Quantum Max Cut on a pair of 4-rings joined by one bond, with weights

On 8 qubits, hᵢⱼ = (1 − SWAPᵢⱼ)/2 projects on a singlet. Bound the top eigenvalue λ of Σ w hᵢⱼ over the 9 edges:
w = 3 on 1–5, 2–3, 3–4, 5–6, 5–8
w = 1 on 1–2, 1–4, 6–7, 7–8

Bounds are rounded outwards (lower ones down, upper ones up). Percentages come from the printed bounds, and the share of λ that the matching achieves is rounded down.

Any state's score bounds λ from below. A maximum cut, {1,3,6,8} | {2,4,5,7}, takes every edge, and scores 19/2 as a product state. Singlets on the matching 1–2, 3–4, 5–8, 6–7 leave 1/4 on the other edges, and score 8 + 11/4 = 10.75.

From above, a star of d edges has Σh ≤ (d+1)/2, so the positive parts of 2⟨h⟩ − 1 form a fractional matching. Its dual, yᵢ + yⱼ ≥ w with y = 3 on {3}, 2 on {5} and 1 on {1,6,8} (0 elsewhere), gives λ ≤ (19 + 8)/2 = 13.5.

Squares of Hermitian operators are nonnegative, and expand by h² = h and {hᵢⱼ, hᵢₖ} = (hᵢⱼ + hᵢₖ − hⱼₖ)/2.
  (2 − (h₁₂ + h₁₄ + h₁₅))² = 4 − 2(h₁₂ + h₁₄ + h₁₅) − 0.5(h₂₄ + h₂₅ + h₄₅), weight 15
  (3 − 2(h₂₃ + h₃₄))² = 9 − 6(h₂₃ + h₃₄) − 2h₂₄, weight 15
  (9 − 3h₁₅ − 5(h₅₆ + h₅₈))² = 81 − 30h₁₅ − 45(h₅₆ + h₅₈) − 7.5(h₁₆ + h₁₈) − 12.5h₆₈, weight 2
  (3 − 2(h₆₇ + h₇₈))² = 9 − 6(h₆₇ + h₇₈) − 2h₆₈, weight 5
The weighted sum is ≥ 0, with constant 15×4 + 15×9 + 2×81 + 5×9 = 402. Dropping non-edges, each coefficient of −h should reach 30w:
  1–2, 1–4: 15×2 = 30
  1–5: 15×2 + 2×30 = 90
  2–3, 3–4: 15×6 = 90
  5–6, 5–8: 2×45 = 90
  6–7, 7–8: 5×6 = 30
So λ ≤ 402/30 = 13.4.

Diagonalization certifies 13.19348 ≤ λ ≤ 13.19349. Measured from the lower end, the stars are 2.3% off and these squares 1.6%. At level k of a hierarchy, a semidefinite program finds the best sum of squares of degree-k polynomials in Paulis or swaps:
  Pauli level 1 (17 moments): λ ≤ 19.0001, 44% off
  swap level 1 (104 moments): λ ≤ 13.1987, 0.040% off
  Pauli level 2 (104 moments): λ ≤ 13.19363, 0.0011% off
  swap level 1 plus products of two edges (149 moments, 0.1 s): λ ≤ 13.19349, <0.001% off

Total spin 4 scores 0. For each lower total spin S, the top eigenvalue, and its bound from swap level 1 with ⟨hS²⟩ = S(S+1)⟨h⟩ imposed:
  S = 3, irrep [7,1], dimension 8 − 1 = 7: x/2 ≈ 6.224, where x³ − 18x² + 72x − 36 = 0; bound 6.225
  S = 2, irrep [6,2], dimension 28 − 8 = 20: 10.891; bound 10.929
  S = 1, irrep [5,3], dimension 56 − 28 = 28: 12.328; bound 12.515
  S = 0, irrep [4,4], dimension 70 − 56 = 14: 13.193; bound 13.194
Only S = 0 has a bound reaching λ.

By the printed squares alone, the matching achieves 10.75/13.4 ≥ 80.2% of λ.